⁴⁹Ti in the d3/2–f7/2 shell model with a contact force, spin 5/2

⁴⁹Ti is modelled as six protons and eleven neutrons outside an inert ³²S core, in the finite basis of the orbits 0d3/2 and 0f7/2 at ε = 0 and 2.9 MeV. They interact only through the contact force −C b³ δ(r₁ − r₂), for oscillator orbitals of length b, with C = 120 MeV for pairs of isospin 0 and 80 MeV for isospin 1. Bound E, the lowest of the 129 levels with spin I = 5/2 and either parity.

Bounds are rounded outwards (lower ones down, upper ones up). Gaps come from the printed numbers.

Diagonal elements of the interaction V, in MeV:
d3/2–d3/2, J = 0…3: −2.67, −2.40, −0.53, −2.40
d3/2–f7/2, J = 2…5: −5.39, −1.80, −1.20, −2.29 (T = 0) and 0, −0.40, 0, −1.27 (T = 1)
f7/2–f7/2, J = 0…7: −3.89, −3.06, −0.93, −1.44, −0.45, −1.37, −0.23, −2.38
Between J = 0 pairs in d3/2, f7/2, V ≈ [−2.67, −2.96; −2.96, −3.89].

Average over all determinants of protons (d3/2)⁴ (f7/2)², neutrons (d3/2)⁴ (f7/2)⁷. Pair counts times means of the unrounded V, isospin 0 then 1, are 10·(−2.4001) + 18·(−0.8889) for d3/2–d3/2, 18·(−2.3572) + 54·(−0.5238) for d3/2–f7/2 and 7.875·(−1.9456) + 28.125·(−0.5559) for f7/2–f7/2. With Σε = 26.1, this centroid, taken without regard to spin, is −115.57.

H is the sum over 136 pairs of V + (ε₁ + ε₂)/16, whose lowest eigenvalues, with their (J, T), are at least −6.093 (0⁺, 1), −5.207 (2⁻, 0), −4.722 (1⁺, 0) and −2.733 (3⁺, 0). So E ≥ 136·(−6.093) ≥ −828.65. By Sasaki's bound one pair state holds at most (17 − 1)/2 = 8 pairs, so filling the multiplets gives E ≥ 24·(−6.093) + 40·(−5.207) + 24·(−4.722) + 48·(−2.733) ≥ −599.03.

Minimizing ⟨H⟩ over two-body density matrices that obey necessary conditions gives a lower bound. Coupled to good angular momentum, the matrix has 24 entries, with ⟨I²⟩ = 35/4 (which fixes the spin only on average) and ⟨T²⟩ ≥ 35/4. D, Q and G require ⟨O†O⟩ ≥ 0 for O = aa, a†a† and a†a, and T1 and T2 require ⟨O†O + OO†⟩ ≥ 0 for a†a†a† and a†a†a, in blocks labelled by the rank, parity and isospin of O. Where a row's optimum clearly violates a block not yet imposed, one is named. The last row gives up isospin averaging, to fix exactly Z = 6 valence protons.
conditions | blocks, largest size | E ≥ | gap | violated eigenvalue | time
D | 16, 2 | −560.17 | 20388% | G(1⁺, 0): −15 | 10 ms
DQ | 32, 2 | −169.36 | 2379% | G(1⁺, 0): −1.2 | 20 ms
DG | 40, 2 | −132.95 | 701% | Q(0⁺, 1): −0.35 | 20 ms
DQG | 56, 2 | −128.10 | 477% | T2(5/2⁻, 1/2): −0.083 | 40 ms
+T1 | 89, 7 | −128.10 | 477% | T2(5/2⁻, 1/2): −0.083 | 90 ms
+T2 | 128, 20 | −124.53 | 313% | – | 0.3 s
+sharp Z | 142, 40 | −121.84 | 189% | – | 1 s
From above, diagonalization in the better parity sector (447 states, 0.4 s) gives −117.74. So −121.84 ≤ E ≤ −117.74 MeV, with the lower bound from the +sharp Z row, whose own certificate isn't printed. Gaps to that upper bound are shares of 2.17 MeV, the trial state's gain below the centroid.

In the trial state, the DQG certificate's squares make up its gap of 10.36 MeV (G 57%, Q 43%). Of its 24 G blocks, these matter most. Listed, from unrounded values, are the lowest eigenvalue at the DQ optimum, the MeV lost if the block is dropped, its squares' value in the trial state, and the main transitions in its leading square.
block | eigenvalue | loss | value | transitions
(3⁺, 0) | −1.16 | 6.8 | 1.62 | 67% f7/2→f7/2, 33% d3/2→d3/2
(5⁺, 0) | −0.50 | 3.7 | 2.26 | 100% f7/2→f7/2
(2⁻, 0) | −0.74 | 1.3 | 0.71 | 89% f7/2→d3/2, 11% d3/2→f7/2
(1⁺, 0) | −1.16 | 0.89 | 0.05 | 100% d3/2→d3/2
(7⁺, 0) | −0.42 | 0.57 | 0.91 | 100% f7/2→f7/2
(0⁺, 1) | 0.38 | 0.075 | 0.09 | 99% d3/2→d3/2
(4⁻, 0) | −0.74 | 0.064 | 0.29 | 88% f7/2→d3/2, 12% d3/2→f7/2

The orbits' occupations (uncertified), and the number of pairs in the fullest J = 0 isotriplet:
optimum | d3/2 | f7/2 | pairs
DQ | 6.14 | 10.86 | 12.83
DQG | 7.31 | 9.69 | 3.56
+T1 | 7.31 | 9.69 | 3.56
+T2 | 7.48 | 9.52 | 3.26
diagonalization | 7.82 | 9.18 | 2.95

The lowest level of each of these spins, with the same H, has these two lower bounds and upper bound:
I | DQG | +T2, proton number fixed exactly | E ≤
1/2 | −128.45 | −121.12 | −116.79
3/2 | −128.32 | −121.56 | −117.69
5/2 | −128.10 | −121.84 | −117.74
7/2 | −127.80 | −121.89 | −121.09
9/2 | −127.40 | −121.63 | −117.80
11/2 | −126.90 | −121.10 | −118.07
13/2 | −126.28 | −120.38 | −116.80
These figures can't order I = 1/2, 3/2, 5/2, 9/2 or 11/2 against I = 7/2. Above the I = 7/2 level, I = 13/2 lies at 0.71 to 5.09 MeV. A mixture of the I = 3/2 and 7/2 trial states has the same ⟨I²⟩ as I = 5/2 and an energy of at most −119.10, so no further positivity condition could lift that spin's bound above that energy.